Stretching zero-point energy of LiSK

Consider the 2 bonds of LiSK, leaving out all other motion: 1 is Li–S (2.063 Å, a = 1.25 Å⁻¹); 2 is K–S (2.754 Å, a = 1.11 Å⁻¹). With Δrᵢ a bond's extension and aᵢ its Morse parameter, let xᵢ = aᵢΔrᵢ ∈ ℝ, pᵢ = −i∂/∂xᵢ and yᵢ = 1 − exp(−xᵢ). Wilson's kinetic matrix and B3LYP/def2-TZVPP force constants, rounded and without couplings under 0.4%, give symmetric matrices g and f. In cm⁻¹, H = p·gp + y·fy, with

p·gp = 4.58p₁² + 1.18p₂² − 1.4p₁p₂,
y·fy = 22900y₁² + 16100y₂² + 1400y₁y₂.

Bound its lowest eigenvalue E. All claims are about this model, not about experiment.

Bounds, including any figure marked "at least" or "at most", are rounded outwards (lower ones down, upper ones up); within lower bounds, ε and d·η/2 are rounded up, and the bonds' energies down, while the full N is shrunk slightly. The percentages below come from the printed numbers.

Uncoupled, each bond would be a Morse oscillator with energy √(gᵢᵢfᵢᵢ) − gᵢᵢ/4, in all 322.710 + 137.538 = 460.248. Since |2gᵢⱼpᵢpⱼ| ≤ ε(gᵢᵢpᵢ² + gⱼⱼpⱼ²) for ε = |gᵢⱼ|/√(gᵢᵢgⱼⱼ), and likewise for f, paying for the cross terms leaves the shares (0.698, 0.698) of the gᵢᵢ and (0.963, 0.963) of the fᵢᵢ. So E ≥ 264.71 + 112.79 = 377.5, and with one quantum in bond 2 the next level is at least 601.86.

Completing a square with any vector field F(x) gives p·gp ≥ div F − F·g⁻¹F. Take F = N(y − η) for a matrix N with diagonal d, so that div F = Σdᵢ(1 − yᵢ), and put η = f⁻¹d/2. What remains is a quadratic form, and

E ≥ tr N − d·η/2 whenever f − Nᵀg⁻¹N ⪰ 0.

For N = diag(290.2, 107.8) that matrix has the pivots 2680, 3.63, and E ≥ 398 − 1.08. The choice N = √(gf) makes the matrix vanish. Its trace is half the sum of the harmonic frequencies 261.6, 650.5, which before their rounding is at least 456.0438. It has d = (322.18, 133.86) and η = (0.00692, 0.00386), whose unrounded values give d·η/2 ≤ 1.3724. A rounded version that passes the test exactly is N = [322.17, −17.68; −33.34, 133.85], which gives 454.647.

From above, take the product of exp(−bᵢ(1 − mᵢ)xᵢ + bᵢyᵢ), with b = (70.71, 116.8) and means ⟨y⟩ = m = (0.00695, 0.00398). Its energy is 229.44 (kinetic) + 229.45 (variances) + 1.40 (m·fm). Ritz's method multiplies it by polynomials in y. Each distance below is to the best opposite bound, 454.6802 or 454.6814, relative to the anharmonic correction 1.3724.

method | bound | distance | time
N diagonal | ≥ 396.92 | 4210% | 10 ms
N full (4 entries) | ≥ 454.6714 | 0.73% | 2 ms
degree 0 (1 function) | ≤ 460.3 | 409% | 10 ms
degree 2 (6 functions) | ≤ 454.780 | 7.3% | 10 ms
degree 4 (15 functions) | ≤ 454.6838 | 0.26% | 10 ms
degree 6 (28 functions) | ≤ 454.6814 | 0.087% | 10 ms

Temple's inequality, with the variance 0.1626 at degree 6 and the next level's bound 601.86, gives E ≥ 454.6802. That beats the full N. So 454.6802 ≤ E ≤ 454.6814 for LiSK, and the uncoupled value is too high by at least 5.5.

Relative to the diagonal, bonds 1 and 2 are coupled by −0.301 in g and 0.036 in f, and their y's have correlation −0.157 in the Ritz state. Ignoring it costs at most 58 from below (N diagonal) and at most 5.7 from above (a product).

Gaps and ratios use the printed bounds unless stated. Intermediate decimals and uncertified values are each rounded from full precision. The final lower bound is from Temple's inequality. The rounded N that is printed proves less.